A dilute three-dimensional Bose gas with two repulsive steps

Spinless bosons fill space, with ħ = mass = 1 and a pair potential v(r) that is 100 up to r = 0.4, 0.25 up to r = 1 and 0 beyond. We bound the ground-state energy per particle, e, in the thermodynamic limit, at the densities n = 0.0005, n = 2×10⁻⁸, n = 2×10⁻¹² and n = 2×10⁻¹⁶.

Bounds on e are rounded outwards (lower ones down, upper ones up), and the gaps between them come from the printed numbers. Each k² is rounded down.

Solve ∇²f = vf outwards, with sinh(κr)/r and cosh(κr)/r, κ = √v: κ = 10 gives f′/f = 7.507 at r = 0.4 and κ = 0.5 gives f′/f = 0.48640 at r = 1. Matching 1 − a/r gives the scattering length a = 0.48640/1.4864 = 0.32723. Energies marked * are in units of the dilute limit, 2πna. The mean field would give e* ≤ 6.758.

Dyson's lemma. If −∇²f + vf = k²f has f > 0 and f′ ≥ 0 up to R, then integrating along rays in the other particles' Voronoi cells gives H ≥ k²X/2, where X counts the particles with a neighbour within R. The others form a packing, so their share is at most √2/(nR³) (Hales), and e ≥ k²(1 − share)/2.

From above, take such an f with f′(b) just above 0, scaled to 1 from b on. Its product over pairs has e = (n/2)∫g(v − ½∇²ln f) (Jackson–Feenberg). The bracket is nonnegative, and as f ≤ 1 the pair distribution obeys g ≤ f²/(1 − h)², with h = n∫(1 − f²). So e ≤ e₂/(1 − h)², where e₂ = (n/2)∫(f′² + vf²).

Quantity | n = 0.0005 | n = 2×10⁻⁸ | n = 2×10⁻¹² | n = 2×10⁻¹⁶
na³ | 0.0000175 | 7.01×10⁻¹⁰ | 7.01×10⁻¹⁴ | 7.01×10⁻¹⁸
R | 17 | 530 | 12000 | 260000
k² | 0.000206 | 6.6×10⁻⁹ | 5.68×10⁻¹³ | 5.58×10⁻¹⁷
packed share | 0.5757 | 0.475 | 0.409 | 0.402
e* ≥ | 0.0425 | 0.0421 | 0.0408 | 0.0405
b | 6 | 200 | 4000 | 80000
h | 0.015223 | 0.000659 | 0.0000264 | 1.06×10⁻⁶
e₂* | 1.069289 | 1.00197 | 1.0001 | 1.0000
e* ≤ | 1.1027 | 1.0033 | 1.0002 | 1.0001

Cells (Lieb–Yngvason). In Neumann cells of side ℓ, keep a share η of the kinetic energy, with gap Δ = ηπ²/(2ℓ²), and turn the rest into UX, with U = (1 − η)k²/2. In the constant state |0⟩ of p particles, let q be the chance that a pair is within R, and q₀ ≤ 1 its value without walls. Then ⟨X⟩ ≥ x = p(q/q₀)(1 − (1 − q₀)^(p−1)), and counting pairs gives ⟨X²⟩/⟨X⟩ ≤ w = min(p, p(p − 1)q[2 + (p − 2)(4q₀ + (p − 3)q)]/x). Since X ≥ X|0⟩⟨0|X/⟨X⟩, the cell's energy Eₚ is at least the smaller root of E² − (Δ + Uw)E + ΔUx, and E₁ = 0. If Eₚ ≥ μp − c up to a p at which Eₚ ≥ μp, superadditivity extends that to all p, and e ≥ μ − c/(nℓ³). The tables show a few p, and their x, w and Eₚ* use unrounded inputs.

n = 0.0005: ℓ = 16, R = 6.8, k² = 0.00341 and η = 0.33 give Δ* = 6.19, U* = 1.11 and q = 0.1890. Take μ* = 0.3152.
p | 2 | 4 | 6
x | 0.3780 | 1.617 | 3.020
w | 2.000 | 4.000 | 6.000
Eₚ* | 0.3213 | 1.176 | 1.894
Eₚ* − μ*p | −0.3091 | −0.0848 | 0.0028
The worst of all p ≤ 6 is p = 1, so e* ≥ 0.3152 − 0.3152/2.048, which certifies 0.161.

n = 2×10⁻⁸: ℓ = 700, R = 120, k² = 5.7×10⁻⁷ and η = 0.22 give Δ* = 53.9, U* = 5.41 and q = 0.01727. Take μ* = 0.8244.
p | 2 | 3 | 7 | 14 | 20
x | 0.03453 | 0.1025 | 0.6880 | 2.774 | 5.452
w | 2.000 | 2.107 | 2.917 | 5.995 | 10.59
Eₚ* | 0.1558 | 0.4607 | 3.007 | 10.69 | 16.84
Eₚ* − μ*p | −1.493 | −2.0125 | −2.7638 | −0.8516 | 0.352
The worst of all p ≤ 20 is p = 7, so e* ≥ 0.8244 − 2.7638/6.86, which certifies 0.421.

n = 2×10⁻¹²: ℓ = 22000, R = 2200, k² = 9.22×10⁻¹¹ and η = 0.1 give Δ* = 248, U* = 10.1 and q = 0.003733. Take μ* = 1.325.
p | 2 | 10 | 21 | 45 | 68
x | 0.007467 | 0.3304 | 1.507 | 6.764 | 14.86
w | 2.000 | 2.383 | 3.740 | 10.34 | 21.89
Eₚ* | 0.06969 | 3.074 | 13.87 | 57.37 | 101.1
Eₚ* − μ*p | −2.58031 | −10.176 | −13.955 | −2.255 | 11
The worst of all p ≤ 68 is p = 21, so e* ≥ 1.325 − 13.955/21.296, which certifies 0.669.

n = 2×10⁻¹⁶: ℓ = 680000, R = 36000, k² = 2.1×10⁻¹⁴ and η = 0.047 give Δ* = 1220, U* = 24.3 and q = 0.0005852. Take μ* = 1.6488.
p | 2 | 31 | 63 | 163 | 262
x | 0.001170 | 0.5393 | 2.243 | 14.70 | 36.95
w | 2.000 | 2.570 | 4.375 | 18.36 | 45.54
Eₚ* | 0.027388 | 12.608 | 52.257 | 325.41 | 655.90
Eₚ* − μ*p | −3.270212 | −38.5048 | −51.6174 | 56.6556 | 223.9144
The worst of all p ≤ 262 is p = 63, so e* ≥ 1.6488 − 51.6174/62.8864, which certifies 0.827.

Result | n = 0.0005 | n = 2×10⁻⁸ | n = 2×10⁻¹² | n = 2×10⁻¹⁶
e* ≥, cells reoptimized for Temple's Ux(Δ − Uw)/(Δ − Ux) | 0.136 | 0.395 | 0.662 | 0.826
best gap/upper bound | 85% | 58% | 33% | 17%